Delsarte–Yudin bounds for 89 particles on the sphere S² with the Gaussian core exp(−20r²)

N = 89 classical particles lie on the unit sphere in ℝ³, and r is the chord between two. The energy E sums exp(−20r²) over all 3916 pairs, and E₀ is its minimum.

Bounds are rounded outwards (lower ones down, upper ones up). Gaps come from the printed bounds, and shares of the gap are rounded so that they add up.

With t = x·y = 1 − r²/2, a pair has f(t) = exp(40t − 40). The zonal polynomials of S² are P₁ = t, P₂ = (3t² − 1)/2, P₃ = (5t³ − 3t)/2, P₄ = (35t⁴ − 30t² + 3)/8, P₅ = (63t⁵ − 70t³ + 15t)/8, P₆ = (231t⁶ − 315t⁴ + 105t² − 5)/16, … By the addition theorem, each structure factor S_k = 1 + (2/89) Σ_pairs P_k(t) is a sum of squares. For h = Σ c_k P_k,
E = 3960.5 c₀ − 44.5 h(1) + Σ_pairs (f − h) + 44.5 Σ_(k≥1) c_k S_k,
so E₀ ≥ 3960.5 c₀ − 44.5 h(1) if h ≤ f and c₁, c₂, … ≥ 0.

Where should h touch f? The uniform moments are ⟨t^j⟩ = 0, 1/3, 0, 1/5, 0, 1/7, 0, 1/9, 0, … If S₁ to S_m vanished, a particle's 88 partners would have Σ t^j = 89⟨t^j⟩ − 1 = −1, 86/3, −1, 84/5, −1, 82/7, −1, 80/9, −1, … up to j = m. Rule m, the Gauss or Radau quadrature for these sums, puts w partners at each root t of a polynomial. As f's derivatives are nonnegative, its Hermite interpolant there is an h ≤ f. Each has c_k ≥ 0, and proves E₀ ≥ 44.5 Σ w f. The last column is the rule's own 1 + Σ w P_(m+1)(t), which no real configuration can make negative. The table skips some m, and its entries are calculated from the unrounded t and w.
m | polynomial | t (w) | f(t) | lower bound | S_(m+1)
1 | 88t + 1 | −0.011 (88) | 2.7×10⁻¹⁸ | 1×10⁻¹⁴ | −43
2 | (t + 1)(261t − 83) | −1 (21.99), 0.318 (66.01) | 1.8×10⁻³⁵, 1.421×10⁻¹² | 4×10⁻⁹ | −47
3 | 255t² + 6t − 83 | −0.582 (43.97), 0.559 (44.03) | 3.2×10⁻²⁸, 2.172×10⁻⁸ | 4×10⁻⁵ | −33
4 | (t + 1)(415t² − 154t − 83) | −1 (9.77), −0.299 (45.05), 0.670 (33.18) | 1.8×10⁻³⁵, 2.8×10⁻²³, 1.830×10⁻⁶ | 0.002 | −35
5 | 400t³ + 15t² − 234t − 3 | −0.778 (24.4), −0.013 (39.06), 0.753 (24.54) | 1.3×10⁻³¹, 2.5×10⁻¹⁸, 5.081×10⁻⁵ | 0.05 | −27
7 | 2555t⁴ + 140t³ − 2130t² − 60t + 207 | −0.863 (15.26), −0.349 (28.61), 0.321 (28.63), 0.837 (15.51) | 4.3×10⁻³³, 3.6×10⁻²⁴, 1.603×10⁻¹², 0.001459 | 1.00 | −23
11 | 12243t⁶ + 1386t⁵ − 16065t⁴ − 1260t³ + 5145t² + 210t − 235 | −0.934 (7.46), −0.668 (15.72), −0.254 (20.4), 0.213 (20.42), 0.629 (15.86), 0.902 (8.14) | 2.5×10⁻³⁴, 1.0×10⁻²⁹, 1.6×10⁻²², 2.148×10⁻¹⁴, 3.538×10⁻⁷, 0.01956 | 7.09 | −16
15 | degree 8 | −0.963 (4.25), −0.808 (9.34), …, 0.457 (13.78), 0.731 (10.44), 0.918 (6.07) | 8.1×10⁻³⁵, 3.9×10⁻³², …, 3.622×10⁻¹⁰, 2.141×10⁻⁵, 0.03783 | 10.227 | −6.1
16 | degree 9 | −1 (0.98), −0.920 (5.87), …, 0.473 (13.07), 0.736 (10.09), 0.919 (5.99) | 1.8×10⁻³⁵, 4.3×10⁻³⁴, …, 7.138×10⁻¹⁰, 2.613×10⁻⁵, 0.03864 | 10.317 | 1.1
At m = 17, the rule has a root outside (−1, 1). Rule 16 has S₁₈ = 20, S₁₉ = −1.4, S₂₀ = −6.1, S₂₁ = 0.33, S₂₂ = −0.37.

Rule 16 violates S₁₉ ≥ 0. Linear programs go further, with h ≤ f proved in interval arithmetic.
degree | k > 16 held at S_k ≈ 0 | nearest shells t (w) with w ≥ 0.01, uncertified | lower bound | next S_k ≤ −0.002 (k ≤ 42) | seconds
19 | 19 | 0.474 (13.05), 0.736 (10.09), 0.919 (5.99) | 10.319 | S₂₀ = −7.5 | 0.09
20 | 19, 20 | 0.478 (12.83), 0.737 (10.02), 0.919 (5.98) | 10.329 | S₂₁ = −6.3 | 0.09
21 | 19, 20, 21 | 0.482 (12.49), 0.738 (9.95), 0.919 (5.97) | 10.340 | S₂₂ = −9.5 | 0.1
22 | 19, 20, 21, 22 | 0.495 (11.38), 0.74 (9.79), 0.919 (5.95) | 10.357 | S₂₃ = −9.3 | 0.07
42 | 19, 20, 21, 22, 23, 24, 25, 26, 27, 28, 29, 32, 33, 34, 37, 38, 39, 40, 41, 42 | 0.692 (5.52), 0.767 (5.36), 0.92 (5.82) | 10.447 | – | 0.3

The best of 1000 numerical descents has, numerically, the point group C2, 45 kinds of site and the Delaunay coordinations 5 (×12), 6 (×77), with t from −0.999 to 0.932. Its verified energy gives 10.447 ≤ E₀ ≤ 10.714. Relative to the upper bound, the gap is 100% at degree 1, 100% at 2, 100% at 3, 100% at 4, 100% at 5, 91% at 7, 34% at 11, 4.5% at 15, 3.7% at 16, 3.7% at 19, 3.6% at 20, 3.5% at 21, 3.3% at 22 and 2.5% at 42.

Of the remaining gap of 0.267, Σ (f − h) supplies 43.7% (all shares are uncertified, and from unrounded values). Here the trial's pairs are assigned to the relaxed optimum's nearest shell in t, for the first 7 of 19:
r | partners, relaxed | partners, trial | share of gap
0.401 | 5.82 | 5.87 | 40.5%
0.683 | 5.36 | 5.64 | 2.5%
0.784 | 5.52 | 5.46 | 0.5%
1.015 | 9.49 | 9.46 | 0.2%
1.134 | 4.96 | 5.35 | under 0.1%
1.282 | 4.06 | 3.6 | under 0.1%
1.328 | 8.03 | 7.87 | under 0.1%
The S_k supply 56.3%, with 26.6% from those that the next table leaves out. Forbidding P_k at degree 42 adds the last column to the relative gap. A 0 means zero within the solvers' tolerance.
k | c_k | relaxed S_k | trial S_k | share of gap | loss
1 | 0.0248 | 0 | 5.4×10⁻⁸ | under 0.1% | 98%
2 | 0.0389 | 0 | 0.00038 | 0.3% | 98%
13 | 0.00882 | 0 | 0.033 | 4.9% | 16%
14 | 0.00469 | 0 | 0.026 | 2.0% | 8.7%
15 | 0.00201 | 0 | 0.083 | 2.8% | 3.6%
16 | 0.000559 | 0 | 1.1 | 10.0% | 0.31%
17 | 0 | 7.8 | 7.9 | 0% | 0
18 | 0 | 7.1 | 4.0 | 0% | 0
19 | 0.000268 | 0 | 0.46 | 2.0% | 0.41%
20 | 0.000586 | 0 | 0.79 | 7.7% | 0.64%

No slack term can exceed the gap, so a ground state has every r ≥ 0.14 (by interval bounds on the last f − h; the trial's least is 0.369) and S₁ ≤ 0.267/(44.5c₁) ≤ 0.25, or |Σx| ≤ 4.8.